Two strictly correlated electrons in a triple dot

In continuous three-dimensional space, the density ρ is a sum of normalized Gaussians ∝ exp(−a|r − R|²) with centres R on the z axis: weight 1 with a = 1 at z = 0, weight 0.5 with a = 0.5 at z = 3 and weight 0.5 with a = 1 at z = 7. At distance d the two electrons repel with 1/d. V is the least mean repulsion of any plan, a joint distribution of their positions with density ρ.

Bounds on V are rounded outwards (lower ones down, upper ones up). Percentages come from the printed numbers.

Let s be the distance from the z axis. Each electron has ⟨z⟩ = 2.5, a variance of 8.88 in z, and ⟨s²⟩ = 1.25. The mean d² is at most 4(8.88 + 1.25), which would need a fixed centre of mass. As 1/d is falling and convex in d², V ≥ 0.157, which misses by 16% of V (in percentages, the best upper bound below stands for V). Independent electrons would repel by 0.434 (uncertified).

Putting them on opposite sides of the axis keeps ρ and maximizes d² = (z − z′)² + (s + s′)², which leaves a transport problem in the half-plane of (z, s). On a mesh, a plan that pairs cells gives an upper bound. A bilinear Kantorovich potential with u(r) + u(r′) ≤ 1/d everywhere gives V ≥ ∫ρu. Both allow for the curvature of 1/d, at most 2/d³, inside the cells, and for the density beyond the mesh.
cells | V ≥ | V ≤ | gap/V | time
18×6 | 0.1696 | 0.1901 | 11% | 0.2 s
30×10 | 0.1839 | 0.1885 | 2.5% | 0.5 s
48×16 | 0.18669 | 0.18801 | 0.70% | 2 s
72×24 | 0.18733 | 0.18783 | 0.27% | 26 s
108×36 | 0.187538 | 0.187749 | 0.11% | 280 s

Moving the dots, with their shapes fixed (72×24 cells):
centres | V ≥ | V ≤
0, 0.75, 1.75 | 0.3522 | 0.3535
0, 1.5, 3.5 | 0.2782 | 0.2792
0, 4.5, 10.5 | 0.1381 | 0.1385

The rest is uncertified, from the finest mesh. For an electron at a given z, the table has the density per unit length, the mean number to its left, its partner's mean position and distance, u on and off the axis, and half the Hartree potential on the axis, which an independent partner would give. Only the potentials' slopes are comparable.
z | per length | number to the left | partner's z | distance | u, s = 0 | u, s = 1 | ½v_H
−1 | 0.21 | 0.08 | 2.8 | 4.2 | 0.125 | 0.112 | 0.52
0 | 0.57 | 0.50 | 5.3 | 5.9 | 0.158 | 0.154 | 0.68
1 | 0.23 | 0.93 | 6.3 | 6.3 | 0.178 | 0.175 | 0.58
2 | 0.13 | 1.08 | −0.7 | 4.0 | 0.184 | 0.161 | 0.47
3 | 0.20 | 1.25 | −0.5 | 4.3 | 0.124 | 0.110 | 0.43
4 | 0.12 | 1.42 | −0.3 | 4.9 | 0.073 | 0.066 | 0.38
5 | 0.03 | 1.49 | −0.2 | 5.6 | 0.035 | 0.030 | 0.34
6 | 0.11 | 1.54 | −0.1 | 6.4 | 0.007 | 0.004 | 0.38
7 | 0.28 | 1.75 | 0.4 | 6.9 | −0.015 | −0.018 | 0.42
8 | 0.10 | 1.96 | 1.1 | 7.1 | −0.036 | −0.038 | 0.32

The plan has a correlation coefficient of −0.60 along the axis and −0.91 across it. Its mean d² is 33.14, against the limit of 40.5, and d has mean 5.619 and spread 1.3. With 1.02 electrons below z = 1.5, both lie on one side of it with probability 0.04; the least possible is 0.02, and independence gives 0.50.